Proving the ground-state spin of a dimer of σ-bonded four-orbital ions with seven electrons as the crystal field varies

The cluster has eight orbitals and seven electrons, with model parameters in eV:
- ions A and B: orbitals σ, a, b and c at ε = 0, with a, b and c raised by 0.5; U = 2, J = 0.3
Each atom has Σ εᵢnᵢ + U Σ nᵢ↑nᵢ↓, plus Kanamori's (U − 5J/2)nᵢnⱼ − 2J Sᵢ·Sⱼ + J(c†ᵢ↑c†ᵢ↓cⱼ↓cⱼ↑ + h.c.) for each pair of its orbitals. The hopping −t Σσ (c†ᵢσ cⱼσ + h.c.) has t = 1.4 for A(σ)–B(σ).

Let H(λ) be this Hamiltonian with λ eV added to the levels of A(σ) and B(σ). E(S) is the finite model's lowest energy with seven electrons and total spin S. Which spin is lowest at each point of 0 ≤ λ ≤ 1.5?

Lower bounds are rounded down (after a tiny safety margin that can shift even round values), intervals where the spin is proved are rounded inwards, and those that contain a crossing outwards. Percentages come from the printed intervals.

Values on a grid prove nothing in between, but each E is a minimum of functions linear in λ, and so is concave. It therefore lies above the chord through any two lower bounds, between their points, and below the straight line ⟨H(λ)⟩ of any one trial state, whose slope is that state's occupation of the raised orbitals. The lower bounds below come from verified Cholesky factorizations (the numbers of multiplets are 2352 for S = 1/2 and eight for S = 7/2; 13 s in all), and the lines from the lowest state at each point, rounded upwards.

λ | E(1/2) ≥ | line above E(1/2) | E(7/2) ≥ | line above E(7/2) | other spins ≥
0 | 10.8266 | 10.8267 + 1.9973λ | 11.4999 | 11.5001 + 1.0001λ | 10.8707
0.5 | 11.8248 | 10.8273 + 1.9952λ | 11.9999 | 11.5001 + 1.0001λ | 11.8687
0.8 | 12.4230 | 10.829 + 1.9926λ | 12.2999 | 11.5001 + 1.0001λ | 12.4079
1.5 | 13.3447 | 11.8448 + 1.0001λ | 12.9999 | 11.5001 + 1.0001λ | 13.1079

The lines above E(1/2) from λ = 0 and 0.5 meet at λ ≈ 0.285714, at a height of 11.3974. The nearest rival chord, under the other spins, is at 11.4410 there and clears both ends too, so S = 1/2 on that whole interval. Between λ = 0.5 and 0.8, the chord under E(7/2) minus the line 10.8273 + 1.9952λ above E(1/2) goes from 0.1750 to −0.12356, which gives S = 1/2 from 0.5 up to 0.675. Between λ = 0.8 and 0.5, the chord under E(1/2) minus the line 11.5001 + 1.0001λ above E(7/2) goes from 0.12282 to −0.17535, which gives S = 7/2 from 0.8 down to 0.6765. The points were chosen one at a time, each near the middle of a long stretch that was still open. Using every interval's chords and the lines from its two ends, they decide this much:

point added | proved | share of the range left open
0 and 1.5 | S = 1/2 on (0, 0.08); S = 7/2 on (1.29, 1.5) | 81%
0.5 | S = 1/2 on (0, 0.55); S = 7/2 on (1.05, 1.5) | 33%
0.8 | S = 1/2 on (0, 0.6759); S = 7/2 on (0.6765, 1.5) | 0.040%

The doublet and the octet cross somewhere in 0.6759 ≤ λ ≤ 0.6765. At λ = 0.8 their lines' slopes are 1.9926 and 1.0001, so raising λ favours the octet.